Lowest level of a polyomino of 17 squares with repulsive, free and hard walls

· · · A B · ·
· C D E F G H
I J K L M N O
P · · · · Q ·

In the union of these 17 unit squares, a particle has the energy ∫|∇ψ|² + ∮αψ², so that ∂ψ/∂n + αψ = 0 on the boundary. Here α = ∞ (hard, ψ = 0) along the bottom of Q; α = 0 (free, or Neumann) along the top of GH; and α = 5 on every other wall. Bound the lowest eigenvalue λ, in the continuum. Which shared edges matter most to the lower bound?

Bounds are rounded outwards (lower ones down, upper ones up). Gaps and losses come from the printed bounds.

Along a straight run of squares, the energy per unit probability is at least the lowest level of an interval with the same length and end coefficients.

direction | runs | length | α at the ends | level ≥
along x | AB | 2 | 5, 5 | 1.726
along x | CDEFGH | 6 | 5, 5 | 0.241
along x | IJKLMNO | 7 | 5, 5 | 0.180
along x | P, Q | 1 | 5, 5 | 5.218
along y | AEL, BFM | 3 | 5, 5 | 0.856
along y | CJ, DK, IP | 2 | 5, 5 | 1.726
along y | GNQ | 3 | 0, ∞ | 0.274
along y | HO | 2 | 0, 5 | 0.510

No square's two runs are cheaper than N's, so slicing gives λ ≥ 0.454.

From above, try a piecewise bilinear ψ with these corner values:

 ·  ·  ·  0  3 −1  ·  ·
 ·  0  1  4 13 11 19  4
 0  1  4 10 15 19 15  3
 0  0  1  2  3  4  4  0
 0  0  ·  ·  ·  0  0  ·

Summed over A to Q, ∫|∇ψ|² = (546 + 784 + 52 + 252 + 406 + 192 + 192 + 1140 + 4 + 52 + 280 + 670 + 1140 + 1054 + 742 + 0 + 96)/6 = 1267 and ∫ψ² = (1164 + 1912 + 106 + 936 + 4168 + 7656 + 9276 + 4350 + 4 + 106 + 784 + 2356 + 4350 + 4492 + 1444 + 0 + 192)/36 = 3608/3. The integral of ψ² is 325/3 where α = 5. So λ ≤ 2713/1804 ≤ 1.504.

Hersch's method gives each shared edge its own number p, and adds p∫ψ² over that edge to the energy on one side and −p∫ψ² on the other, which changes nothing in total. Each square then separates into intervals with these Robin coefficients at their ends (α at walls), and λ is at least the lowest square's level. The table gives each interval's two coefficients and its ground state, with rounded constants and coordinates measured within the square, and adds up the exact levels, each rounded down.

square | x ends: ground state | y ends: ground state | level ≥
A | (5, −0.37): sin(1.02x + 0.20) | (−0.78, 5): sin(0.364(1−y) + 0.073) | 1.044 + 0.132 = 1.176
B | (0.37, 5): sin(1.52(1−x) + 0.29) | (−1.23, 5): sinh(1.05(1−y) + 0.21) | 2.297 − 1.095 = 1.202
C | (5, −0.96): sinh(0.573x + 0.12) | (−0.12, 5): sin(1.23(1−y) + 0.24) | −0.328 + 1.518 = 1.190
D | (0.96, −0.95): sinh(0.948x + 2.5) | (0.22, 5): sin(1.44(1−y) + 0.28) | −0.900 + 2.078 = 1.178
E | (0.95, −0.32): sin(0.518x + 0.50) | (0.27, 0.78): cos(0.958y − 0.27) | 0.268 + 0.917 = 1.185
F | (0.32, −0.35): cosh(0.379x + 1.2) | (0.39, 1.23): cos(1.15y − 0.33) | −0.144 + 1.317 = 1.173
G | (0.35, 0.51): cos(0.893x − 0.37) | (0.44, 0): cos(0.618(1−y)) | 0.796 + 0.382 = 1.178
H | (−0.51, 5): sin(0.868(1−x) + 0.17) | (0.51, 0): cos(0.659(1−y)) | 0.752 + 0.433 = 1.185
I | (5, −1.72): sinh(1.66x + 0.34) | (2.04, 5): sin(1.99(1−y) + 0.38) | −2.751 + 3.959 = 1.208
J | (1.72, −0.97): sinh(0.861x + 0.55) | (5, 0.12): sin(1.39y + 0.27) | −0.742 + 1.922 = 1.180
K | (0.97, −0.58): sinh(0.391x + 0.43) | (5, −0.22): sin(1.16y + 0.23) | −0.153 + 1.335 = 1.182
L | (0.58, −0.41): sinh(0.253x + 0.47) | (5, −0.27): sin(1.11y + 0.22) | −0.065 + 1.240 = 1.175
M | (0.41, −0.16): cos(0.412x − 0.78) | (5, −0.39): sin(1.00y + 0.20) | 0.170 + 1.003 = 1.173
N | (0.16, 0.65): cos(0.844x − 0.19) | (2.08, −0.44): sin(0.681y + 0.32) | 0.711 + 0.463 = 1.174
O | (−0.65, 5): sin(0.664(1−x) + 0.13) | (5, −0.51): sin(0.868y + 0.17) | 0.440 + 0.752 = 1.192
P | (5, 5): sin(2.28x + 0.43) | (5, −2.04): sinh(2.01y + 0.43) | 5.218 − 4.036 = 1.182
Q | (5, 5): sin(2.28x + 0.43) | (∞, −2.08): sinh(2.01y) | 5.218 − 4.025 = 1.193

Hence λ ≥ 1.173, set by F and M. Subdividing tightens this. Each row below uses the optimal p on its grid for the lower bound, and Rayleigh–Ritz with piecewise biquadratic functions for the upper one. Graded parts grow as 1:3:5:… from both ends.

parts per side | numbers p | functions | lower | upper | gap/upper | time
1 | 22 | 90 | 1.179 | 1.274 | 7.5% | 10 ms
2 equal | 112 | 316 | 1.208 | 1.257 | 3.9% | 20 ms
4 graded | 496 | 1176 | 1.234 | 1.248 | 1.1% | 60 ms
8 graded | 2080 | 4528 | 1.2426 | 1.2462 | 0.29% | 0.4 s
16 graded | 8512 | 17760 | 1.24494 | 1.24586 | 0.074% | 1.1 s

The undivided squares give 1.179 with optimal p. Here one edge at a time is held at p = 0, a plain Neumann cut, and the others are re-optimized.

edge | size of its best p | λ ≥ | loss
B–F | 1.24 | 0.995 | 0.184
N–Q | 2.08 | 1.035 | 0.144
G–H | 0.52 | 1.051 | 0.128
F–G | 0.35 | 1.088 | 0.091
G–N | 0.44 | 1.121 | 0.058
D–E | 0.95 | 1.128 | 0.051
A–E | 0.78 | 1.131 | 0.048
N–O | 0.65 | 1.137 | 0.042
F–M | 0.39 | 1.137 | 0.042
H–O | 0.52 | 1.154 | 0.025
E–F | 0.32 | 1.159 | 0.020
L–M | 0.41 | 1.164 | 0.015
K–L | 0.58 | 1.168 | 0.011
E–L | 0.27 | 1.170 | 0.009

No other edge costs more than the last row.